Temple and Lehmann bounds for a power plus a logarithm in the s wave

In the continuum in three dimensions, H = −∇² + V(r) (ħ = 1, mass ½), with V(r) = r + 0.2 ln r. Bound the lowest level E with ℓ = 0, using N-term polynomials in r times r e^(−0.9r) or in r² times r e^(−0.3r²) as reduced radial functions. Errors are relative to the kinetic energy.

Bounds are rounded outwards (lower ones down, upper ones up), and Temple's parameter ρ is rounded down. Errors and the gap come from the printed numbers.

Temple's bound, E ≥ ⟨H⟩ − σ²/(ρ − ⟨H⟩) with σ² = ⟨H²⟩ − ⟨H⟩², follows from (H − E)(H − ρ) ≥ 0. It needs a ρ above ⟨H⟩ and no higher than the rest of this sector's spectrum. Interval arithmetic shows V ≥ 6.2094 − 0.00577024/sinh²(0.28r) − 5.67148736 sech²(0.28r). That Pöschl–Teller potential, a constant plus α²s(s − 1)/sinh²(αr) − α²b(b + 1) sech²(αr) with α = 0.28, s = 0.92 and b = 8.02, adds −α²(b − s − 2n)² to that constant for n nodes. It therefore has its second level at 6.2094 − (0.28·5.1)² ≈ 4.170, so take ρ = 4.17. For reference, node counting gives 2.3999329 < E < 2.3999330, with a kinetic energy near 0.847. The tables give the N-term Ritz upper bound, that state's variance and Temple bound, and Lehmann's lower bound. Brackets give errors from the middle of the node count's interval.

For u = r e^(−0.9r), Hu/u = 1.8/r − 0.81 + r + 0.2 ln r. ⟨1/r⟩ = 0.9, ⟨r⟩ = 5/3 ≈ 1.66667 and ⟨ln r⟩ ≈ 0.334998, so ⟨H⟩ ≈ 2.54367. The square is 3.24/r² − 2.916/r + 4.2561 − 1.62r + r² + 0.04 ln²(r) + 0.72 ln(r)/r − 0.324 ln r + 0.4r ln r, so ⟨H²⟩ ≈ 5.24880 − 2.62440 + 4.25610 − 2.70000 + 3.70370 + 0.02029 − 0.10692 − 0.10854 + 0.44555 ≈ 8.1346 and σ² ≈ 1.664. Temple subtracts 1.664/1.626 ≈ 1.023.
With u normalized and ru added, the matrices of 1, H and H² are S ≈ [[1, 1.66667], [1.66667, 3.7037]], H ≈ [[2.54367, 4.37648], [4.37648, 11.9683]] and G ≈ [[8.13458, 10.9351], [10.9351, 45.0508]]. From the unrounded entries, Ritz's equation is λ² − 7.34511λ + 12.1930 ≈ 0. Lehmann's bound, the best Temple bound in the span, is the root below ρ of det(G − ρH − λ(H − ρS)), here λ² − 21.8182λ + 42.7972 ≈ 0.
N | Ritz | its σ² | its Temple bound | Lehmann
1 | 2.544 (17%) | 1.664 | 1.520 (104%) | 1.520 (104%)
2 | 2.535 (16%) | 2.151 | 1.21 (140%) | 2.179 (26%)
3 | 2.4477 (5.6%) | 0.4234 | 2.201 (23%) | 2.378 (2.6%)
4 | 2.4057 (0.68%) | 0.0549 | 2.374 (3.1%) | 2.3914 (1.0%)
6 | 2.4020 (0.24%) | 0.0719 | 2.361 (4.6%) | 2.3966 (0.39%)
8 | 2.400022 (0.011%) | 0.00121 | 2.39933 (0.071%) | 2.39959 (0.040%)
At N = 8 (0.3 s), the Ritz state's innermost 1% of probability carries 24% of σ², and its outermost 1% carries 59%. The node count's ρ = 4.25 would take Lehmann's bound to 2.39982 (0.013%).

For u = r e^(−0.3r²), Hu/u = 1.8 + r − 0.36r² + 0.2 ln r. ⟨r⟩ = 2√15/(3√π) ≈ 1.4567312, ⟨r²⟩ = 5/2 = 2.5 and ⟨ln r⟩ ≈ 0.27365780, so ⟨H⟩ ≈ 2.4114628. The square is 3.24 + 3.6r − 0.296r² − 0.72r³ + 0.1296r⁴ + 0.04 ln²(r) + 0.72 ln r + 0.4r ln r − 0.144r² ln r, so ⟨H²⟩ ≈ 3.240000 + 5.244232 − 0.740000 − 3.496155 + 1.350000 + 0.012344 + 0.197034 + 0.272004 − 0.218517 ≈ 5.860942 and σ² ≈ 0.045789. Temple subtracts 0.045789/1.7585 ≈ 0.02604.
Adding r²u gives S ≈ [[1, 2.5], [2.5, 10.4167]], H ≈ [[2.41146, 5.90927], [5.90927, 32.8351]] and G ≈ [[5.86094, 13.9286], [13.9286, 115.016]]. From the unrounded entries, Ritz's equation is λ² − 6.817958λ + 10.62268 ≈ 0. Lehmann's is λ² − 7.873402λ + 13.09314 ≈ 0.
N | Ritz | its σ² | its Temple bound | Lehmann
1 | 2.412 (1.4%) | 0.0458 | 2.385 (1.8%) | 2.385 (1.8%)
2 | 2.4098 (1.2%) | 0.0451 | 2.384 (1.9%) | 2.386 (1.6%)
3 | 2.40078 (0.10%) | 0.00903 | 2.3956 (0.51%) | 2.3962 (0.44%)
4 | 2.40057 (0.075%) | 0.00725 | 2.3964 (0.42%) | 2.3966 (0.39%)
6 | 2.40008 (0.017%) | 0.00277 | 2.3985 (0.17%) | 2.3985 (0.17%)
8 | 2.399990 (0.0067%) | 0.00148 | 2.39915 (0.092%) | 2.39917 (0.090%)
At N = 8 (0.9 s), the Ritz state's innermost 1% of probability carries 49% of σ², and its outermost 1% carries 6%.

With ρ = 4.17, the tables give at best 2.39959 ≤ E ≤ 2.399990, a gap of 0.047%.